The saturation field of the ionic Hubbard model on the two-leg ladder

Spin-½ electrons move on an infinite one-dimensional lattice with sites A, B, C and D in each cell. Each cell's bonds, with the far end's cell offset in brackets, are of two types:
  α (legs): A–C, B–D, C–A(1), D–B(1), with t = 1
  β (rungs): A–B, C–D, with t = 1.5
Each site has three bonds.

  H = −Σ_bonds t T_ij + Σ_sites [(U/2) q_i² + ε q_i],

with T_ij = Σ_σ (c†_iσ c_jσ + h.c.) and q_i = n_i − 1. Here U = 4; ε = 1 on A and D; ε = −1 on B and C. There is n = 1 electron per site. A field adds −ω times the total Sᶻ. What is the least ω = ω_c at which the state with all spins up is a ground state?

Bounds are rounded outwards (lower ones down, upper ones up), and Lanczos's values of Δ up. Percentages come from the printed bounds.

A lower bound on ω_c. The polarized state cannot hop, and is an eigenstate of H with energy 0 per site. If one flipped spin changes H by Δ, a dilute gas of them wins for ω < −Δ. Apply S⁻_A − S⁻_B − S⁻_C + S⁻_D, summed over the cells R with phase exp(ikR) at k = 0. Lanczos's recursion from this state has the diagonal elements 0, 4, 4, 4, 4 and squared couplings 17, 388/17, 12208/1649, ≈20.029. Numbers marked ≈ are rounded from exact fractions, which the later steps use. Two vectors give Δ = 2 − √(4 + 17) ≤ −2.5825, and further ones −3.6466, −3.8018 and −3.8857.
A larger basis has every configuration, up to translation, that H reaches in a few steps from a flip within one site. With 160 of them, the lowest Δ is about −3.924 at k = 0, −3.896 at π/6, −3.813 at π/3, −3.678 at π/2, −3.495 at 2π/3, −3.272 at 5π/6 and −3.018 at π. At k = 0 the proved bounds are:
steps | configurations | ω_c is at least
1 | 16 | 2.7573
2 | 32 | 3.6550
3 | 48 | 3.8518
4 | 64 | 3.9029
6 | 96 | 3.9223
9 | 144 | 3.9243
12 | 192 | 3.9244
The flip can also fall apart. A hole at k = 0 changes H by at most −1.6400, and a distant down electron at k = 0 by at most −1.6400, so ω_c ≥ 3.28, which is no better.

An upper bound. Spread the terms of one cell of H − ωSᶻ − μ Σ q_i over equivalent places in a cluster operator h, or in several (I, II, …). The whole is then a positive sum of symmetric copies of these, so if all spins up is lowest in each, it is an exact ground state. The table has the least ω for which this was proved, with each type of term's total shared equally and with the shares optimized. In equal sharing, each of several clusters counts once for every symmetric copy that it has per cell. The equivalent sites are A ~ D and B ~ C. Sites are named by position, so B1 is site B of cell 1.
row | sites | bonds | equal weights | optimized | excess over 3.9244 | seconds
(a) | A0 B0; A0 C0 | 1β; 1α | 7.360 | 5.437 | 39% | <0.1
(b) | A0 B0 C0 | 1α 1β | 4.963 | 4.845 | 23% | <0.1
(c) | A0 B0 C0 D0 | 2α 2β | 4.622 | 4.622 | 18% | <0.1
(d) | A0 C0 D0 A1 | 2α 1β | 4.753 | 4.527 | 15% | 0.1
(e) | A0 B0 C0 D0 A1 | 3α 2β | 4.818 | 4.383 | 12% | 0.3
(f) | A0 B0 C0 D0 A1 B1 | 4α 3β | 4.615 | 4.281 | 9.1% | 0.6
(g) | A0 B0 C0 D0 A1 B1 C1 | 5α 3β | 4.818 | 4.183 | 6.6% | 3

Row (a), with sites numbered from 1 as listed, has bonds β 12 in I and α 12 in II. At ω = 5.44 and μ = 0, take
  h on I = −3 T_12 + 1.714 q_1² + 1.714 q_2² + 0.857 q_1 − 0.857 q_2 − 4.662 Sᶻ_1 − 4.662 Sᶻ_2.
  h on II = −4 T_12 + 2.286 q_1² + 2.286 q_2² + 1.143 q_1 − 1.143 q_2 − 6.218 Sᶻ_1 − 6.218 Sᶻ_2.
All spins up has −4.662 and −6.218. With Sᶻ lower by ½, 1, 3/2, … the lowest levels exceed that by about 0.92, 0.002, 5.59, 9.32 on I; 1.23, 0.005, 7.45, 12.44 on II. So ω_c ≤ 5.44. The table's 5.437 has a separate certificate, not shown, with less rounded coefficients.

Row (b) has bonds α 13, β 12. At ω = 4.85 and μ = 0.763, take
  h = −4 T_13 − 3 T_12 + 4 q_1² + 1.591 q_2² + 2.409 q_3² + 0.474 q_1 − 1.614 q_2 − 1.912 q_3 − 9.7 Sᶻ_1 − 4.054 Sᶻ_2 − 5.646 Sᶻ_3.
All spins up has −9.7. The levels exceed that by about 0.003, 0.007, 1.60, 4.24, 13.01, 19.40. So ω_c ≤ 4.85. The table's 4.845 has a separate certificate.

Row (e) has bonds α 13 24 35, β 12 34. At ω = 4.39 and μ = −0.461, take
  h = −1.907 T_13 − 0.702 T_24 − 1.391 T_35 − 0.748 T_12 − 2.252 T_34 + 1.64 q_1² + 1.799 q_4² + 0.561 q_5² + 0.443 q_2² + 3.557 q_3² + 1.077 q_1 + 1.158 q_4 + 0.687 q_5 + 0.01 q_2 − 1.088 q_3 − 3.31 Sᶻ_1 − 3.759 Sᶻ_4 − 1.711 Sᶻ_5 − 1.835 Sᶻ_2 − 6.945 Sᶻ_3.
All spins up has −8.78. The levels exceed that by about 0.003, 0.006, 0.48, 1.26, 2.76, 4.26, 6.00, 7.48, 13.92, 17.56. So ω_c ≤ 4.39. The table's 4.383 has a separate certificate.

Row (f) has bonds α 13 24 35 46, β 12 34 56. At ω = 4.29 and μ = 0, take
  h = −2(T_13 + T_35)/2 − 2(T_24 + T_46)/2 − 0.587(T_12 + T_56)/2 − 2.413 T_34 + 1.109(q_1² + q_5²)/2 + 2.891 q_4² + 1.109(q_2² + q_6²)/2 + 2.891 q_3² + 0.705(q_1 + q_5)/2 + 1.295 q_4 − 0.704(q_2 + q_6)/2 − 1.296 q_3 − 3.124(Sᶻ_1 + Sᶻ_5)/2 − 5.456 Sᶻ_4 − 3.124(Sᶻ_2 + Sᶻ_6)/2 − 5.456 Sᶻ_3.
All spins up has −8.58. The levels exceed that by about 0.26, 0.006, 0.71, 1.10, 2.00, 2.51, 3.56, 4.31, 6.79, 8.07, 13.89, 17.16. So ω_c ≤ 4.29. The table's 4.281 has a separate certificate.

Row (g) is best, and equal weights reach only 4.615. Result: 3.9244 ≤ ω_c ≤ 4.183. So no larger complex can lie more than 0.2586 per flip below the best of the trial states. The upper bound comes from row (g), by a separate certificate that is not shown.